Is the ground state in a magnetic field rotationally symmetric?

(a) A particle in the plane has H = −∇² − BL + B²r²/4 + v, with L its angular momentum, B = 10 and v = r⁶/2 − 2r². Let E(m) be its lowest energy with L = m. Without a field the ground state has m = 0. Prove or refute that it still has.
(b) As in (a), with v = r⁶ − 2r².

Bounds are rounded outwards (lower ones down, upper ones up). Differences and percentages come from the rounded numbers as printed.

(a) For ψ = rᵐe^(imθ)f(r) with m ≥ 0, f is a radial function in 2m + 2 dimensions with V = v + B²r²/4 − mB, and E(−m) = E(m) + 2mB.

For m = 4, V = r⁶/2 + 23r² − 40. The state f = e^(−ar²/2) has ⟨rⁿ⁺²⟩/⟨rⁿ⟩ = (n + 10)/(2a), and kinetic energy 5a. So ⟨H⟩ = 5a + 105/a³ + 115/a − 40, which has a minimum near a = 5.05, and a = 5 gives E(4) ≤ 25 + 21/25 + 23 − 40 = 221/25 = 8.84.

For m = 0, V = r⁶/2 + 23r². For real W(r), integrating ‖ψ′ + Wψ‖² by parts gives H = A†A + U, with A = d/dr + W and U = V + div W − W², where div W = W′ + W/r (it is enough to treat ψ that vanish near r = 0). As A†A ≥ 0, E(0) ≥ inf U, and a number lies under U if the difference can be written with no negative term. With W = ar, U = r⁶/2 + (23 − a²)r² + 2a, and inf U is largest near a = 4.80. For W = 24r/5,
  div W = 48/5 and W² = 576r²/25
  U = r⁶/2 − r²/25 + 48/5
  U − 4797/500 = r⁶/2 − r²/25 + 3/500 = (r² − 1/5)²(r²/2 + 3/20) + r⁴/20 ≥ 0
so E(0) ≥ 4797/500 > 9.59.

So the claim is false. Uncertified, the levels for m = 0 to 5 are 9.618, 9.289, 9.034, 8.875, 8.828 and 8.910. The proved E(0) − E(4) ≥ 9.59 − 8.84 = 0.75 is 95% of the numerical difference.

(b) For m = 2, V = r⁶ + 23r² − 20. The state f = e^(−ar²/2) has ⟨rⁿ⁺²⟩/⟨rⁿ⟩ = (n + 6)/(2a), and kinetic energy 3a. So ⟨H⟩ = 3a + 60/a³ + 69/a − 20, which has a minimum near a = 5.04, and a = 5 gives E(2) ≤ 15 + 12/25 + 69/5 − 20 = 232/25 = 9.28.

For m = 0, V = r⁶ + 23r². With W = ar, U = r⁶ + (23 − a²)r² + 2a, and inf U is largest near a = 4.81. For W = 24r/5,
  div W = 48/5 and W² = 576r²/25
  U = r⁶ − r²/25 + 48/5
  U − 5179/540 = r⁶ − r²/25 + 1/108 = (r² − 1/6)²(r² + 1/3) + 13r²/300 ≥ 0
so E(0) ≥ 5179/540 > 9.59.

So the claim is false. Uncertified, the levels for m = 0 to 4 are 9.644, 9.388, 9.272, 9.327 and 9.579. The proved E(0) − E(2) ≥ 9.59 − 9.28 = 0.31 is 83% of the numerical difference.